Ground-state bootstrap of a Fermi–Pasta–Ulam–Tsingou chain with fixed ends

On the whole of ℝ³, with ħ = 1, H = ½(p_x² + p_y² + p_z²) + V and
  V = −0.5[x² + (y − x)² + (z − y)² + z²] + 0.1[x³ + (y − x)³ + (z − y)³ − z³] + 0.25[x⁴ + (y − x)⁴ + (z − y)⁴ + z⁴] + (x² + y² + z²).
Bound the ground energy E₀ on both sides.

Bounds, including derived ones, are rounded outwards (lower ones down, upper ones up). Widths and growth factors come from the printed numbers.

Expanded, V = 0.5x⁴ − x³y + 1.5x²y² − xy³ + 0.5y⁴ − y³z + 1.5y²z² − yz³ + 0.5z⁴ + 0.3x²y − 0.3xy² + 0.3y²z − 0.3yz² + xy + yz. The ground state is invariant under (x, y, z) → (−z, −y, −x). The partial derivatives of V are
  V_x = 2x³ − 3x²y + 3xy² − y³ + 0.6xy − 0.3y² + y
  V_y = −x³ + 3x²y − 3xy² + 2y³ − 3y²z + 3yz² − z³ + 0.3x² − 0.6xy + 0.6yz − 0.3z² + x + z
  V_z = −y³ + 3y²z − 3yz² + 2z³ + 0.3y² − 0.6yz + y
Stationarity, ⟨[H, O]⟩ = 0, gives
  O = xp_x: ⟨p_x²⟩ = 2⟨x⁴⟩ − 3⟨x³y⟩ + 3⟨x²y²⟩ − ⟨xy³⟩ + 0.6⟨x²y⟩ − 0.3⟨xy²⟩ + ⟨xy⟩
  O = yp_y: ⟨p_y²⟩ = −⟨x³y⟩ + 3⟨x²y²⟩ − 3⟨xy³⟩ + 2⟨y⁴⟩ − 3⟨y³z⟩ + 3⟨y²z²⟩ − ⟨yz³⟩ + 0.3⟨x²y⟩ − 0.6⟨xy²⟩ + 0.6⟨y²z⟩ − 0.3⟨yz²⟩ + ⟨xy⟩ + ⟨yz⟩
  O = p_x: 2⟨x³⟩ − 3⟨x²y⟩ + 3⟨xy²⟩ − ⟨y³⟩ + 0.6⟨xy⟩ − 0.3⟨y²⟩ + ⟨y⟩ = 0
  O = xp_y − yp_x: −⟨x⁴⟩ + ⟨x³y⟩ − ⟨xy³⟩ − 3⟨xy²z⟩ + 3⟨xyz²⟩ − ⟨xz³⟩ + ⟨y⁴⟩ + 0.3⟨x³⟩ − 0.6⟨x²y⟩ − 0.6⟨xy²⟩ + 0.6⟨xyz⟩ − 0.3⟨xz²⟩ + 0.3⟨y³⟩ + ⟨x²⟩ + ⟨xz⟩ − ⟨y²⟩ = 0
  O = yp_z − zp_y: ⟨x³z⟩ − 3⟨x²yz⟩ + 3⟨xy²z⟩ − ⟨y⁴⟩ + ⟨y³z⟩ − ⟨yz³⟩ + ⟨z⁴⟩ − 0.3⟨x²z⟩ + 0.6⟨xyz⟩ + 0.3⟨y³⟩ − 0.6⟨y²z⟩ − 0.6⟨yz²⟩ + 0.3⟨z³⟩ − ⟨xz⟩ + ⟨y²⟩ − ⟨z²⟩ = 0
So E₀ = ⟨ε⟩, with ε = 1.5x⁴ − 3x³y + 4.5x²y² − 3xy³ + 1.5y⁴ − 3y³z + 4.5y²z² − 3yz³ + 1.5z⁴ + 0.75x²y − 0.75xy² + 0.75y²z − 0.75yz² + 2xy + 2yz.

Every state has ⟨O†O⟩ ≥ 0, and the ground state also has ⟨O†[H, O]⟩ ≥ 0, as O cannot lower its energy. For O = ∂_x + W, with a polynomial W, these are ⟨P⟩ ≥ 0 and ⟨N⟩ ≥ 0, where
  P = xV_x + W² − W_x, N = ½V_xx − 2WV_x + 0.5|∇W|², and likewise in the other variables.

From below:
  O = ∂_x − 0.1 + 1.1x: P₁ = 2x⁴ − 3x³y + 3x²y² − xy³ + 0.6x²y − 0.3xy² + 1.21x² + xy − 0.22x − 1.09
  O = ∂_y + 1.3y + 0.1x² − 0.2xy + 0.2yz − 0.1z²: P₂ = 0.01x⁴ − 1.04x³y + 3.04x²y² + 0.04x²yz − 0.02x²z² − 3xy³ − 0.08xy²z + 0.04xyz² + 2y⁴ − 3y³z + 3.04y²z² − 1.04yz³ + 0.01z⁴ + 0.56x²y − 1.12xy² + 1.12y²z − 0.56yz² + xy + 1.69y² + yz + 0.2x − 0.2z − 1.3
  O = ∂_z + 0.1 + 1.1z: P₃ = −y³z + 3y²z² − 3yz³ + 2z⁴ + 0.3y²z − 0.6yz² + yz + 1.21z² + 0.22z − 1.09
  ε − 0.5P₁ − 0.5P₂ − 0.5P₃ = 0.495x⁴ − 0.98x³y + 1.48x²y² − 0.02x²yz + 0.01x²z² − xy³ + 0.04xy²z − 0.02xyz² + 0.5y⁴ − y³z + 1.48y²z² − 0.98yz³ + 0.495z⁴ + 0.17x²y − 0.04xy² + 0.04y²z − 0.17yz² − 0.605x² + xy − 0.845y² + yz − 0.605z² + 0.01x − 0.01z + 1.74
This is 1.23 plus a sum of squares, whose exact Gram matrix has size 9.
Hence E₀ ≥ 1.23.

From above:
  O = ∂_x + 2.3x: N₄ = −9.2x⁴ + 13.8x³y − 13.8x²y² + 4.6xy³ − 2.76x²y + 1.38xy² + 3x² − 7.6xy + 1.5y² + 0.3y + 2.645
  O = ∂_y + 2.6y: N₅ = 5.2x³y − 15.6x²y² + 15.6xy³ − 10.4y⁴ + 15.6y³z − 15.6y²z² + 5.2yz³ − 1.56x²y + 3.12xy² − 3.12y²z + 1.56yz² + 1.5x² − 8.2xy + 3y² − 8.2yz + 1.5z² − 0.3x + 0.3z + 3.38
  O = ∂_z + 2.3z: N₆ = 4.6y³z − 13.8y²z² + 13.8yz³ − 9.2z⁴ − 1.38y²z + 2.76yz² + 1.5y² − 7.6yz + 3z² − 0.3y + 2.645
  −ε − 0.22N₄ − 0.19N₅ − 0.22N₆ − 0.02V_x + 0.02V_z = 0.524x⁴ − 1.024x³y + 1.5x²y² − 0.976xy³ + 0.476y⁴ − 0.976y³z + 1.5y²z² − 1.024yz³ + 0.524z⁴ − 0.04x³ + 0.2136x²y − 0.2064xy² + 0.2064y²z − 0.2136yz² + 0.04z³ − 0.945x² + 1.218xy − 1.218y² + 1.218yz − 0.945z² + 0.057x − 0.057z − 1.806
This is −2.9 plus a sum of squares, whose exact Gram matrix has size 9.
Hence E₀ ≤ 2.9.

Give weight 1 to x, y and z and weight 2 to each momentum. Both conditions, for all O up to a total weight, and stationarity, for products of two such O, form a semidefinite program in the moments. Its least and greatest ⟨H⟩ bound E₀, and its duals are checked exactly. The width between the bounds is relative to the zero-point energy, E₀ − min V ≈ 1.98.

constraints | free moments | lower | upper | width | seconds
⟨V⟩ with position moments only | 18 | −0.1256 | none | — | 0.03
weight 2, without ⟨O†[H, O]⟩ ≥ 0 | 16 | 1.34 | none | — | 0.04
weight 2 (13 operators) | 24 | 1.34 | 2.61 | 0.64 | 0.06
weight 3 (32 operators) | 68 | 1.8540 | 1.920 | 0.033 | 0.4
weight 4 (71 operators) | 135 | 1.859246 | 1.8604 | 5.8×10⁻⁴ | 4
weight 5 (140 operators) | 274 | 1.85927740 | 1.8592797 | 1.2×10⁻⁶ | 49

Trial states give E₀ ≤ 1.900 (Hartree product) and E₀ ≤ 1.85927754 (24 oscillator states a variable). The bootstrap's upper bound passes the first at weight 4.

With constraints left out at weight 3, each bound's distance from the opposite end of the best interval, [1.85927740, 1.85927754], grows by the factor in brackets:

restriction | lower | upper
momenta appear in no product | 1.847 (×2.3) | 2.47 (×10)
no O above weight 2 mixes variables | 1.69 (×32) | 2.18 (×5.3)
no O above weight 2 mixes three variables | 1.8540 (×1.0) | 1.920 (×1.0)
⟨O†[H, O]⟩ ≥ 0 only to weight 2, stationarity kept | 1.34 (×98) | 2.61 (×12)
no O of weight 3 acts on x or z | 1.47 (×74) | 2.53 (×11)

The same constraints bound other means. The further columns are uncertified.

mean of | certified at weight 3 | a loose optimum at weight 2, without ⟨O†[H, O]⟩ ≥ 0 | Hartree product state
x | [0.009, 0.038] | 0.032 | 0.032
x² | [0.318, 0.335] | 0.44 | 0.32
y² | [0.287, 0.304] | 0.37 | 0.27
xy | [0.022, 0.035] | −0.014 | 0 within 10⁻⁴
xz | [−0.006, 0.014] | 0.011 | −0.0010
x⁴ | [0.296, 0.317] | 0.22 | 0.28
p_x² | [0.781, 0.812] | 0.57 | 0.81

O = x + 0.82y + z − 0.03x² − 0.02xy + 0.02yz + 0.03z² − 0.05x³ − 0.05z³ has zero mean, ⟨O[H, O]⟩ ≤ 1.2465 and ⟨O²⟩ ≥ 0.8804, so E₁ − E₀ ≤ 1.416 (diagonalization gives 1.395). The variance of x is at least 0.316, so the dipole sum rule makes its polarizability at least 4 × 0.316² ≥ 0.399. The harmonic approximation min V + ½Σω, with min V ≈ −0.126 and ω ≈ 1.18, 1.39, 1.79, gives 2.054, which is provably too high.